A sum of squares for the transverse-field Ising model on the complete graph of five sites

Each site has a spin ½ with Pauli matrices X, Y, Z, and a string is a product of these. Enclose the lowest eigenvalue E₀ of
  (a) H = Z₁Z₂ + Z₁Z₃ + Z₁Z₄ + Z₁Z₅ + Z₂Z₃ + Z₂Z₄ + Z₂Z₅ + Z₃Z₄ + Z₃Z₅ + Z₄Z₅ − 2X₁ − 2X₂ − 2X₃ − 2X₄ − 2X₅
  (b) H = −3Z₁Z₂ + Z₁Z₃ − 3Z₁Z₄ − 3Z₁Z₅ − 3Z₂Z₃ + Z₂Z₄ + Z₂Z₅ − 3Z₃Z₄ − 3Z₃Z₅ + Z₄Z₅ − X₁ − X₂ − X₃ − X₄ − X₅

Bounds are rounded outwards (lower ones down, upper ones up). Unless stated otherwise, percentages come from the rounded numbers as printed.

(a) Giving each term its own lowest eigenvalue, E₀ ≥ −20. The aim is to write the energy as a constant plus squares A†A, whose means cannot be negative. H is unchanged by the site permutations (1 2 3 4 5) and (1 2). Average the ground state over the group that these generate, and write ≃ between operators that then have equal means. Then H ≃ 10Z₁Z₂ − 10X₁. In A†A, two strings with real coefficients leave a cross term only if they commute, and a relative factor i reverses that. Take
  A₁ = 5 − 6X₁ + iY₁Z₂ + iY₁Z₃ + iY₁Z₄ + iY₁Z₅
    A₁†A₁ = 65 − 60X₁ + 12Z₁Z₂ + 12Z₁Z₃ + 12Z₁Z₄ + 12Z₁Z₅ + 2Z₂Z₃ + 2Z₂Z₄ + 2Z₂Z₅ + 2Z₃Z₄ + 2Z₃Z₅ + 2Z₄Z₅ ≃ 65 − 60X₁ + 60Z₁Z₂
Let W = A₁†A₁, and compare it with the energy term by term:
operator | coefficient in W | in 6H
Z₁Z₂ | 60 | 60
X₁ | −60 | −60
1 | 65 | 0
So 6H ≃ W − 65. As ⟨W⟩ ≥ 0, E₀ ≥ −65/6 ≥ −10.8334.

For an upper bound, take these blocks side by side (unnormalized, with Z = 1 on ↑):
  2|↑↑↑⟩ + 3|↑↑↓⟩ + 3|↑↓↑⟩ + 3|↑↓↓⟩ + 3|↓↑↑⟩ + 3|↓↑↓⟩ + 3|↓↓↑⟩ + 2|↓↓↓⟩ on sites 1, 2 and 5, with ⟨X₁⟩ = ⟨X₂⟩ = ⟨X₅⟩ = 30/31, ⟨Z₁⟩ = ⟨Z₂⟩ = ⟨Z₅⟩ = 0, ⟨Z₁Z₂⟩ = ⟨Z₁Z₅⟩ = ⟨Z₂Z₅⟩ = −5/31
  3|↑↑⟩ + 4|↑↓⟩ + 4|↓↑⟩ + 3|↓↓⟩ on sites 3 and 4, with ⟨X₃⟩ = ⟨X₄⟩ = 24/25, ⟨Z₃⟩ = ⟨Z₄⟩ = 0, ⟨Z₃Z₄⟩ = −7/25
A term's mean is the product of its parts' means in the blocks. This gives ⟨H⟩ = −5/31 − 5/31 − 5/31 − 7/25 − 2·(30/31) − 2·(30/31) − 2·(24/25) − 2·(24/25) − 2·(30/31) = −8068/775 ≤ −10.4103.

Hence −10.8334 ≤ E₀ ≤ −10.4103, a gap of 4.1% of the trial energy's depth below the spectrum's mean (at 0). Numerically (uncertified) E₀ ≈ −10.7219, so the upper bound has 74% of the slack.

(b) Term by term, E₀ ≥ −27. H is unchanged by the site permutations (2 4 5), (1 3) and (2 4). Average the ground state over the group that these generate, and write ≃ between operators that then have equal means. Then H ≃ −18Z₁Z₂ + Z₁Z₃ + 3Z₂Z₄ − 2X₁ − 3X₂. Take
  A₁ = 6 − 3Z₃Z₄ − 3Z₃Z₅ − X₃ − X₄ − iY₁Z₂ + iZ₁Y₂ − iY₂Z₃ + iZ₂Y₅
    A₁†A₁ = 60 − 36Z₃Z₄ − 36Z₃Z₅ − 12X₃ − 12X₄ + 18Z₄Z₅ + 6Z₃X₄Z₅ − 6Z₂Z₃X₅ + 2X₃X₄ + 2Y₂Y₃ − 2X₁X₂ − 2Y₁Y₅ − 2Z₁Z₃ ≃ 60 − 72Z₁Z₂ − 12X₁ − 12X₂ + 18Z₂Z₄ − 2Z₁Z₃
  A₂ = 2Z₁ + 4Z₃ − 6Z₄ + iY₄
    A₂†A₂ = 57 + 16Z₁Z₃ − 24Z₁Z₄ − 48Z₃Z₄ − 12X₄ ≃ 57 + 16Z₁Z₃ − 72Z₁Z₂ − 12X₂
Let W = 2A₁†A₁ + A₂†A₂:
operator | in W | in 12H
Z₁Z₂ | 2·(−72) − 72 = −216 | −216
Z₁Z₃ | 2·(−2) + 16 = 12 | 12
Z₂Z₄ | 2·18 = 36 | 36
X₁ | 2·(−12) = −24 | −24
X₂ | 2·(−12) − 12 = −36 | −36
1 | 2·60 + 57 = 177 | 0
So 12H ≃ W − 177. Thus E₀ ≥ −59/4 = −14.75.

For an upper bound, take these blocks side by side:
  7|↑↑↑⟩ + |↑↑↓⟩ on sites 1, 3 and 4, with ⟨X₁⟩ = ⟨X₃⟩ = 0, ⟨Z₁⟩ = ⟨Z₃⟩ = ⟨Z₁Z₃⟩ = 1, ⟨X₄⟩ = 7/25, ⟨Z₄⟩ = ⟨Z₁Z₄⟩ = ⟨Z₃Z₄⟩ = 24/25
  7|↑↑⟩ + |↑↓⟩ + |↓↑⟩ on sites 2 and 5, with ⟨X₂⟩ = ⟨X₅⟩ = 14/51, ⟨Z₂⟩ = ⟨Z₅⟩ = 49/51, ⟨Z₂Z₅⟩ = 47/51
This gives ⟨H⟩ = −3·(49/51) + 1 − 3·(24/25) − 3·(49/51) − 3·(49/51) + (49/51)·(24/25) + 47/51 − 3·(24/25) − 3·(49/51) + (24/25)·(49/51) − 14/51 − 7/25 − 14/51 ≤ −14.3521.

Hence −14.75 ≤ E₀ ≤ −14.3521, a gap of 2.8% of the trial energy's depth below the spectrum's mean (at 0). Numerically E₀ ≈ −14.5054, so the lower bound has 61% of the slack. Of the unrounded lower bound's slack in the ground state, in shares rounded to add up, the squares in turn hold 80%, 20%.